Weighted clusters for the spin-1/2 Heisenberg model in a field on a 1/4-depleted triangular lattice, J = (1, 1, 1), h = 0.6

Spins 1/2 sit on an infinite triangular lattice with 1/4 of its sites removed. Its 2D cell has three sites (A1, A2, B), and B(1,0) is B shifted by (1,0) cells. Each cell's six bonds form three symmetry classes:
class 1, J₁ = 1: A1–B, A1–B(1,0), A2–B, A2–B(1,0) (making one-dimensional strands)
class 2, J₂ = 1: A1–A2(0,−1) (making dimers)
class 3, J₃ = 1: A1–A2 (making dimers)
H = Σ J Sᵢ·Sⱼ − h Σ Sᶻᵢ counts each bond once, with h = 0.6 and ħ = 1. Bound the ground-state energy per site, e.

Bounds are rounded outwards (lower ones down, upper ones up). Unless stated otherwise, gaps and percentages come from the printed numbers.

Let c₁, c₂, c₃ be the means of ⟨S·S⟩ over each class and m(A), m(B) those of ⟨Sᶻ⟩ over each letter's sites. Then e = (4/3)c₁ + (1/3)c₂ + (1/3)c₃ − 0.4 m(A) − 0.2 m(B). Let each bond take the field 0.15 |J| from an A site and 0.15 |J| from a B site. One bond splits by its total Sᶻ, with levels −0.75, 0.25, 0.1, 0.4. Term by term, e ≥ −2 × 0.75 = −1.5000.

Any state bounds e from above. These repeat a unit along the given cell vectors, perhaps with commuting or disjoint gates on top, so that interval arithmetic can evaluate them on the infinite lattice.
optimized unit | repeated by | e ≤
six unentangled spins | (1,0) (0,2) | −0.3630
six spins with 12 commuting gates exp(−iθSᶻSᶻ), one a bond, in local axes | (1,0) (0,2) | −0.5080
one 12-site cluster | (2,0) (1,−2) | −0.4852
one 12-site cluster joined by two 4-site gates | (2,0) (1,−2) | −0.5325

For Anderson's cluster bound, spread one cell's total couplings, 4 for c₁, 1 for c₂, 1 for c₃, −1.2 for m(A) and −0.6 for m(B), over the matching terms in a cluster, to make an operator W. Averaged over its symmetry copies, ⟨W⟩ = 3e in the ground state, so e ≥ λ/3 for its lowest eigenvalue λ. The weights can be tuned, and other terms added with weights that cancel over equivalent places, since neither changes that average. These are six of 50 clusters tried with tuned weights, each the best trade-off of bound and simplicity in its size range, except V, picked as a weaker contrast:
I, a class-1 bond with four of its five neighbours: A1, B, A2, B(1,0), A2(0,−1), A2(−1,0)
II, a triangle with its five neighbours: A1, A2, B, B(1,0), A1(−1,0), A2(−1,0), A1(0,1), A2(0,−1)
III, a class-3 bond with its four neighbours and four further sites: A1, A2, B, B(1,0), A1(0,1), A2(0,−1), A1(1,0), A1(−1,0), A2(1,0), A2(−1,0)
IV, A1 with its four neighbours and seven further sites: A1, A2(0,−1), A2, A1(0,−1), B, B(1,0), B(0,−1), B(1,−1), A1(1,0), A1(−1,0), A2(1,0), A2(−1,0)
V, a class-3 bond with its four neighbours and six further sites: A1, A2, B, B(1,0), A1(0,1), A2(0,−1), A1(0,−1), A2(0,1), A1(1,0), A1(−1,0), A2(1,0), A2(−1,0)
VI, a hexagon with its eight neighbours: A1, B, A1(−1,0), A2(−1,−1), B(0,−1), A2(0,−1), A2, A1(0,−1), A2(−1,0), A1(−1,−1), B(1,0), B(−1,0), B(1,−1), B(−1,−1)

The table has certified lower bounds on e, with the number of free weights in brackets. The gap is from a row's best bound to the best trial state's energy, relative to that energy's magnitude, 0.5325.
cluster | sites | bonds by class | equal weights | tuned weights | added pair terms | added three-site terms | gap | seconds
I | 6 | 5+1+1 | −0.7062 | −0.6315 (8) | −0.6292 (18) | −0.6266 (39) | 18% | 0.2
II | 8 | 6+2+2 | −0.6794 | −0.5985 (6) | −0.5973 (14) | −0.5946 (39) | 12% | 0.9
III | 10 | 8+2+3 | −0.6430 | −0.5875 (4) | −0.5869 (8) | −0.5849 (17) | 9.8% | 2
IV | 12 | 12+1+4 | −0.7138 | −0.5757 (13) | −0.5719 (49) | not run | 7.4% | 6
V | 12 | 8+2+5 | −0.7024 | −0.5875 (6) | −0.5868 (16) | −0.5825 (41) | 9.4% | 7
VI | 14 | 16+2+4 | −0.6326 | −0.5727 (5) | −0.5652 (21) | not run | 6.1% | 12
On VI, tuned weights close 60% of the gap from −0.6326 and added pair terms 7.5%.

Number the sites of IV from 1 to 12. Each row's terms share its weight evenly.
for | terms | equal weight | mean in a ground state of that W | tuned weight
c₁ | 1–5, 1–6 | 2/3 | −0.128 | 1.498
c₁ | 2–7, 2–8 | 2/3 | −0.153 | 0.669
c₁ | 3–5, 3–6 | 2/3 | −0.345 | 0.682
c₁ | 4–7, 4–8 | 2/3 | −0.499 | 0.115
c₁ | 5–10, 6–9 | 2/3 | −0.431 | 0.518
c₁ | 5–12, 6–11 | 2/3 | −0.431 | 0.518
c₂ | 1–2 | 1 | −0.683 | 1
c₃ | 1–3 | 0.25 | 0.077 | 0.587
c₃ | 2–4 | 0.25 | 0.089 | 0.196
c₃ | 9–11, 10–12 | 0.5 | 0.250 | 0.217
m(A) | 1 | −0.15 | 0.148 | −0.568
m(A) | 2 | −0.15 | −0.129 | −0.386
m(A) | 3 | −0.15 | 0.399 | −0.11
m(A) | 4 | −0.15 | −0.163 | −0.022
m(A) | 9, 10 | −0.3 | 0.414 | −0.057
m(A) | 11, 12 | −0.3 | 0.414 | −0.057
m(B) | 5, 6 | −0.3 | −0.272 | −0.517
m(B) | 7, 8 | −0.3 | 0.316 | −0.083
Equal weights let c₁ be −0.499 on 4–7 but −0.128 on the equivalent 1–5. Tuning gives these two terms the weights 0.058 and 0.75, and both means become −0.307 in a mixture of the tuned W's lowest states. For total Sᶻ = 0, 1, 2, 3, 4, W's lowest levels are −1.7272, −1.7271, −1.7273, −1.7229, −1.3680, and no other sector goes below the least of them. With these rounded weights, interval Cholesky factorization proves W ≥ −1.7273, so e ≥ −0.5758. The table's −0.5757 comes from a separate certificate, with the weights tuned to seven decimals.

That optimum still tells apart operators that the lattice makes equivalent. Added terms equalize the sets (a), (b) and (c) in turn, each the best of up to four tried, using six of the 36 further free weights.
set | added terms | mean just before its turn | weight
(a) | SˣSˣ + SʸSʸ on 3–7, 3–8 | 0.096 | −0.04
(a) | SˣSˣ + SʸSʸ on 4–5, 4–6 | 0.058 | −0.052
(a) | SˣSˣ + SʸSʸ on 7–12, 8–11 | 0.149 | 0.092
(b) | SˣSˣ + SʸSʸ on 1–7, 1–8 | 0.123 | −0.082
(b) | SˣSˣ + SʸSʸ on 2–5, 2–6 | 0.122 | 0.024
(b) | SˣSˣ + SʸSʸ on 7–10, 8–9 | 0.166 | 0.058
(c) | Sᶻ₃Sᶻ₇, Sᶻ₃Sᶻ₈ | 0.023 | 0.005
(c) | Sᶻ₄Sᶻ₅, Sᶻ₄Sᶻ₆ | −0.003 | −0.046
(c) | Sᶻ₈Sᶻ₁₁, Sᶻ₇Sᶻ₁₂ | 0.050 | 0.041
The 18 earlier weights are now 1.547, 0.624, 0.679, 0.109, 0.512, 0.529, 1, 0.576, 0.23, 0.194, −0.586, −0.372, −0.108, −0.019, −0.057, −0.058, −0.53, −0.07. With this rounding, W ≥ −1.7232, so e ≥ −0.5744, a gain of 0.0014. With unrounded weights, the three steps bring 51.6%, 20.7% and 27.7% of the gain. The table's −0.5719 comes from a separate certificate, with all 49 free weights tuned to seven decimals.

The best lower bound is the table's entry for VI with added pair terms, whose certificate isn't printed. So −0.5652 ≤ e ≤ −0.5325, which is 0.1695 to 0.2022 below the unentangled state's −0.3630. Diagonalizing 12 sites with periods (2,0) (0,2) gives an uncertified −0.5591.
uncertified mean | optimum of cluster VI | best trial state | difference × coefficient in e
c₁ | −0.3109 | −0.2980 | 0.0172
c₂ | −0.4605 | −0.4473 | 0.0044
c₃ | 0.1019 | 0.1454 | 0.0145
m(A) | 0.0534 | 0.0611 | −0.0031
m(B) | 0.0489 | 0.0510 | −0.0004
The last column adds up to 0.0326, which differs from cluster VI's gap of 0.0327 owing to rounding.

Retuning cluster IV, without added terms, at other values of h gives these bounds, beside some of its uncertified means:
h | e ≥ | m(A) | m(B)
0 | −0.5567 | 0.00 | 0.00
0.2 | −0.5590 | 0.02 | 0.03
0.4 | −0.5653 | 0.04 | 0.05
0.8 | −0.5899 | 0.08 | 0.08
1 | −0.6076 | 0.10 | 0.09
1.4 | −0.6571 | 0.15 | 0.13
Used as a trial state at another h, the original ground state has energy e + (−(2/3)m(A) − (1/3)m(B))(h − 0.6), which can't be below that row's bound. Since e ≤ −0.5325, h = 1.4 gives (2/3)m(A) + (1/3)m(B) ≤ (−0.6571 + 0.5325)/(−0.8) ≤ 0.156 and h = 0 gives (2/3)m(A) + (1/3)m(B) ≥ (−0.5567 + 0.5325)/0.6 ≥ −0.041.